CO¹³⁺ at a bond length of 0.15: a short moment bootstrap, with its complete proof

An electron moves around two fixed nuclei on the z axis: A, of charge 8, at z = −0.075, and B, of charge 6, at z = 0.075. Its distances are a from A and b from B. E is the ground-state energy. In atomic units, without the constant Coulomb energy between A and B,
  H = −∇²/2 + V, with V = −8/a − 6/b.
A large variational calculation gives a computed E, which guides the searches but is not used in the proofs. The task is to bound E from both sides without a basis set, by a proof that can be checked by hand.

Use the prolate spheroidal coordinates λ = 20(a + b)/3 and μ = 20(a − b)/3, and let p = λ² − μ², so that λ ≥ 1, −1 ≤ μ ≤ 1 and V = 80μ/(3p) − 560λ/(3p). The lowest state is unique and has no nodes, so it is a function of λ and μ. With Δ = ∇²,
  |∇λ|² = 1600(λ² − 1)/(9p), |∇μ|² = 1600(1 − μ²)/(9p), ∇λ·∇μ = 0, Δλ = 3200λ/(9p), Δμ = −3200μ/(9p).

Let ψ be the lowest state, ⟨X⟩ the mean of X with weight |ψ|², and g = ∇ ln ψ. For any function f, ⟨f(H − E)⟩ = 0, which after integrating by parts reads
  ⟨f|g|²/2 + f(V − E) − Δf/4⟩ = 0.
For any vector field Y, integrating by parts gives
  ⟨Y·g + div Y/2⟩ = 0,
where div(h∇v) = ∇h·∇v + hΔv. Here Y and ∇f must stay bounded near the charges, have no jumps, and grow at most like a power, so that no boundary term is left. The bootstrap keeps a few of these identities, forgets that they come from a wave function, and allows any probability distribution of the configuration and of g that satisfies them. The bound is the lowest energy of any allowed distribution. An identity that this distribution already satisfies can't improve it alone. One that it violates may not either, if other distributions tie with it. To prove a bound, add the identities with multipliers, so that f and Y become sums. Completing the square in g gives
  ⟨f(V − E) − Δf/4 + div Y/2 − |Y|²/(2f)⟩ ≤ 0, provided that f ≥ 0.
So if the function in these brackets is nowhere negative with E₀ in place of E, then (E − E₀)⟨f⟩ ≥ 0, and E ≥ E₀. “Proved” means that this was verified rigorously for all configurations by Bernstein subdivision. Proved bounds are rounded outwards, the window comes from the printed bounds, and its percentage is rounded up. Limits are for ε → 0⁺, and a vanishing probability can still add to a mean that is large there. The distributions are rounded, so they meet even the kept identities only to within about 3% of their terms.

Each round scans a list of 18 simple identities for single additions, taking each f with its matching Y. It also looks for groups, by adding all the identities up to some degree and, if they gain, dropping the least useful in turn. It sets aside additions that gain too little, are numerically doubtful, or would bring more than 6 new identities or 10 in all. Of the rest it keeps the one with the largest estimate of ln(old gap/new gap)/(n + 1), even if another has a better bound. Here n is the number of identities added, and the gap is to the computed E. Any other additions shown are picked afterwards, and only if their bounds are worse and don't nearly tie. The tests on the distributions also come afterwards, and play no part in the choice.

Start with (1) and (2):
  (1) f = 1: ⟨|g|²⟩/2 + 80⟨μ/p⟩/3 − 560⟨λ/p⟩/3 − E = 0.
  (2) Y = ∇λ: ⟨∇λ·g⟩ + 1600⟨λ/p⟩/9 = 0.
With f = 1 and Y = 1.2∇λ, E ≥ −128 is proved.
The allowed distribution with the lowest energy is about this one (computed), which no wave function has:
  probability 1 at λ = 1/ε + 1, μ = 0 (far away, in the midplane), with g = −1.2∇λ
  probability 2.4ε at λ = 1, μ = ε − 1 (at A), with g = −1.2∇λ

Round 1. Some of the candidate identities, tested on this distribution with E = −128:
  (3) Y = ∇μ: ⟨∇μ·g⟩ − 1600⟨μ/p⟩/9 = 0.
    Here the left side is 0 + 213 ≈ 213.
  (4) Y = μ∇μ: ⟨μ∇μ·g⟩ + 800⟨1/p⟩/9 − 800⟨μ²/p⟩/3 = 0.
    Here the left side is 0 + 107 − 320 ≈ −213.
  (5) Y = λ∇μ: ⟨λ∇μ·g⟩ − 1600⟨λμ/p⟩/9 = 0.
    Here the left side is 0 + 213 ≈ 213.
  (6) Y = μ∇λ: ⟨μ∇λ·g⟩ + 1600⟨λμ/p⟩/9 = 0.
    Here the left side is 0 − 213 ≈ −213.
Adding identities to those kept so far would give (computed):
  (3) and (4): E ≥ −73
  (5): E ≥ −106
  (4): E ≥ −78
  (3): E ≥ −98
  (6): no gain (meaning under about 1% of what is left to gain)
Keep (3) and (4). The optimum is near f = 1 and Y = 0.836∇λ + (0.172 − 0.271μ)∇μ. To more digits, its bound is −72.9.
The search goes on, and adds identities in three more rounds. A short proof is then sought for each round in turn, from the last back, and this is the latest round that gives one. The best bound proved along the way, by Bernstein subdivision, is E ≥ −70.88, with f = 1 + 0.007λ² + 0.047μ² and Y = (0.7671 + 0.051λ + 0.034μ²)∇λ + (0.1738 − 0.223μ − 0.015μ²)∇μ.

No short proof is found for E₀ = −73, so settle for E₀ = −74. Try larger and larger scales for the multipliers, rounding them to whole numbers one at a time and optimizing the rest again. The shortest proof found has f = 19 and Y = 16∇λ + (3 − 5μ)∇μ. Then
  Δf = 0
  div Y = −1600(5 − 32λ + 6μ − 15μ²)/(9p)
  |Y|² = 409600(λ² − 1)/(9p) + 1600(1 − μ²)(3 − 5μ)²/(9p)
  U = f(V − E₀) − Δf/4 + div Y/2 = 2(6327p − 40(50 + 79λ + 3μ − 150μ²))/(9p)
No term of f is negative, so it remains to show that 2fU ≥ |Y|². Multiply by D = 9(λ² − μ²), which is positive:
  2DU = −8000 − 12640λ − 480μ + 25308λ² − 1308μ²
  D|Y|² = −395200 − 48000μ + 409600λ² + 25600μ² + 48000μ³ − 40000μ⁴
  N = D(2fU − |Y|²) = 243200 − 240160λ + 38880μ + 71252λ² − 50452μ² − 48000μ³ + 40000μ⁴
Put λ = 1 + w and μ = 1 − 2v, with 0 ≤ v ≤ 1 and w ≥ 0. Then
  N = 54720 + 92048v − 97656w + 182192v² + 71252w² − 896000v³ + 640000v⁴
Rounding each coefficient down gives N ≥ 1000Q, where
  Q = 54 + 92v − 98w + 180v² + 71w² − 900v³ + 640v⁴
    Its terms come closest to cancelling near v = 0.86, w = 0.7, so try simple squares, including some that are small there, and choose among them by linear programming:
    = 25v(2 − 3v²)² + 7(5 − 7w)²/5 + (1 − v)³(13 + 29v + 223v²) + 5(1 + v²)(1 − v³) + 1 + 2v + 12w²/5 + 3v⁵
In the final forms, every term is a product of squares and of factors that are nonnegative in the allowed ranges, so N ≥ 0 everywhere, and E ≥ −74.

For an upper bound, try ψ = P exp(−S), with S = αλ and P a polynomial. With the parameters optimized (computed), a constant polynomial gives −69.65.
For one more term in it, 10 candidates are tried. The best, and a few of those that do clearly worse, would give:
  μ³: −69.91
  λ²μ²: −69.74
  μ: −70.22
  λμ²: −69.91
Keep μ.
The other nine are tried for the next term, and are listed in the same way:
  λ³: −70.23
  μ²: −70.58
  λμ²: −70.51
  μ⁴: −70.50
Keep μ².

Take S = 5λ/6 and P = 6 − μ + μ². By the variational principle E ≤ ⟨WP² + |∇P|²/2⟩/⟨P²⟩, where ⟨X⟩ is now the mean of X with weight exp(−2S). Here
  W = V + ΔS/2 − |∇S|²/2 = 40(125 − 78λ + 54μ − 125λ²)/(81p)
  P² = 36 − 12μ + 13μ² − 2μ³ + μ⁴
  |∇P|²/2 = 800(1 − 4μ + 3μ² + 4μ³ − 4μ⁴)/(9p)
The volume element is proportional to λ² − μ², with μ from −1 to 1 and λ from 1 to ∞. Every integrand is then a polynomial times exp(−kλ), and the integrals Aₙ of λⁿ exp(−kλ) obey Aₙ = A₀ + nAₙ₋₁/k.
With the exact means, ⟨P²⟩ = 1402/35 and ⟨WP² + |∇P|²/2⟩ ≈ −2827.1, which proves E ≤ −70.57.

Together, −74 ≤ E ≤ −70.57, a window of 3.43. The continuum starts at 0, so the state is bound, and the window is at most 4.9% of its binding energy.